Freezing one spin at a time: a lower bound for a 12-site piece of the triangular lattice in the Hubbard model

The sites, with one orbital each, lie on a triangular grid:

   1   2
     3       4
       5   6   7
 8   9  10  11  12

The 18 nearest-neighbour bonds are 1–2–3, 5–6–7, 8–9–10–11–12, 1–3, 3–5, 4–6, 4–7, 5–9, 5–10, 6–10, 6–11, 7–11 and 7–12. The Hamiltonian is H = −t Σ hᵢⱼ + U Σ nᵢ↑nᵢ↓, where hᵢⱼ = Σσ (c†ᵢσ cⱼσ + h.c.) hops along a bond. Here t = 1 and U = 1, so energies are in units of t.

We bound E₀, the lowest energy of this finite lattice model with 10 electrons, from below using only 12×12 matrices.

Bounds are rounded outwards (lower ones down, upper ones up), unless marked “about”. Gaps and percentages come from the printed numbers.

The one-electron levels are −3.6188, −2.2827, −1.7917, −0.7017, −0.4871, 0.2428, 0.8382, 1, 1.3648, 1.4236, 1.8443 and 2.1682, so 10 free electrons close a shell below a gap of 0.7299. Minimizing the one-body part and the interaction separately gives about −17.76. From above, the best determinant found gives −15.6093 and a Lanczos vector of spin 0 over 627,264 determinants gives E₀ ≤ −15.7775, a correlation energy of 0.1682.

Every multiplet has a state with five electrons of each spin. Write H = H↑ + H↓, where H↑ has the up spins' one-body terms and half of the interaction. The down electrons don't move in H↑ (a Falicov–Kimball model), so its minimum is found by freezing them on five sites, raising those by 0.5, and filling the lowest five levels. H↓ has the same minimum. There are 792 patterns, in 582 symmetry classes, and all were bounded in interval arithmetic in 0.03 s. These are the lowest eight and the highest two. A bond is cut if just one of its ends holds a frozen electron.

frozen on | equivalent patterns | bonds cut | moving electrons there | energy ≥
{1, 2, 5, 6, 7} | 1 | 11 | 1.52 | −8.0568
{1, 2, 5, 7, 11} | 1 | 12 | 1.51 | −8.0530
{1, 2, 5, 6, 11} | 1 | 11 | 1.52 | −8.0516
{1, 2, 5, 7, 10} | 1 | 12 | 1.56 | −8.0504
{1, 2, 6, 7, 10} | 1 | 11 | 1.55 | −8.0456
{1, 2, 3, 5, 7} | 1 | 7 | 1.61 | −8.0444
{1, 2, 5, 6, 10} | 1 | 9 | 1.59 | −8.0422
{1, 2, 3, 5, 6} | 1 | 6 | 1.61 | −8.0416
{4, 7, 8, 9, 12} | 1 | 6 | 2.23 | −7.7111
{4, 8, 9, 11, 12} | 1 | 8 | 2.30 | −7.6843

With {1, 2, 5, 6, 7} frozen, the filled levels are −3.385, −2.046, −1.578, −0.613 and −0.435, and the next is 0.476. Before rounding, the filled levels add up to the table's first energy, so E₀ ≥ 2×(−8.0568) = −16.1136. That closes 83% of the distance from −17.76 to the upper bound and leaves 200% of the correlation energy.

Nothing yet makes the frozen and the moving electrons share one density, as the two spins do at Sᶻ = 0 in any multiplet. Adding Σ wᵢ(nᵢ↑ − nᵢ↓) to H↑ and subtracting it from H↓ leaves H unchanged, and keeps the halves mirror images. A moving electron now pays wᵢ and a frozen one −wᵢ. The table gives mean densities per spin and site for the pattern above, each rounded on its own, and tuned values of w, with w₁ = 0.

equivalent sites | frozen | moving | trial state | w
1, 2 | 1 | 0.28 | 0.33 | 0
3 | 0 | 0.43 | 0.36 | 0.02
4 | 0 | 0.63 | 0.53 | 0.12
5 | 1 | 0.30 | 0.37 | 0.01
6 | 1 | 0.34 | 0.40 | 0.04
7 | 1 | 0.33 | 0.40 | 0.04
8 | 0 | 0.60 | 0.55 | 0.15
9 | 0 | 0.47 | 0.48 | 0.11
10 | 0 | 0.43 | 0.39 | 0.03
11 | 0 | 0.42 | 0.43 | 0.05
12 | 0 | 0.49 | 0.44 | 0.05

lowest patterns now | bonds cut | filled levels' sum ≥ | Σw over the pattern | energy ≥
{3, 4, 9, 10, 11} | 12 | −7.5899 | 0.33 | −7.9199
{3, 4, 5, 8, 11} | 12 | −7.5675 | 0.35 | −7.9175
{3, 4, 5, 8, 9} | 7 | −7.5071 | 0.41 | −7.9171
{3, 4, 7, 9, 11} | 12 | −7.5766 | 0.34 | −7.9166
{3, 4, 8, 9, 11} | 11 | −7.4664 | 0.45 | −7.9164
{1, 4, 5, 8, 11} | 13 | −7.5854 | 0.33 | −7.9154

So E₀ ≥ 2×(−7.9199) = −15.8398, and the gap shrinks by 81%, to 37% of the correlation energy. For other U and electron numbers N the same steps give:

U | N | a lowest pattern at w = 0 | bonds cut | E₀ ≥ | with tuned w | E₀ ≤ (determinant)
−4 | 10 | {1, 4, 5, 8, 11} | 13 | −30.073 | −29.716 | −27.455
0.5 | 10 | {1, 2, 3, 5, 7} | 7 | −16.909 | −16.753 | −16.684
2 | 10 | {1, 2, 5, 7, 11} | 12 | −14.723 | −14.328 | −13.468
4 | 10 | {1, 2, 5, 7, 11} | 12 | −12.629 | −12.302 | −9.929
8 | 10 | {1, 2, 5, 7, 8} | 11 | −10.474 | −10.157 | −6.950
16 | 10 | {1, 7, 8, 10, 12} | 11 | −8.791 | −8.465 | −5.147
1 | 4 | {4, 8} | 3 | −11.715 | −11.485 | −11.410
1 | 6 | {4, 8, 12} | 5 | −15.084 | −14.648 | −14.552
1 | 8 | {1, 7, 8, 10} | 11 | −15.825 | −15.700 | −15.453
1 | 12 | {1, 2, 3, 6, 7, 9} | 11 | −14.864 | −14.495 | −14.221
1 | 14 | {1, 2, 3, 6, 7, 10, 11} | 8 | −12.294 | −11.839 | −11.464
1 | 16 | {3, 4, 5, 6, 7, 10, 11, 12} | 4 | −9.157 | −8.332 | −7.996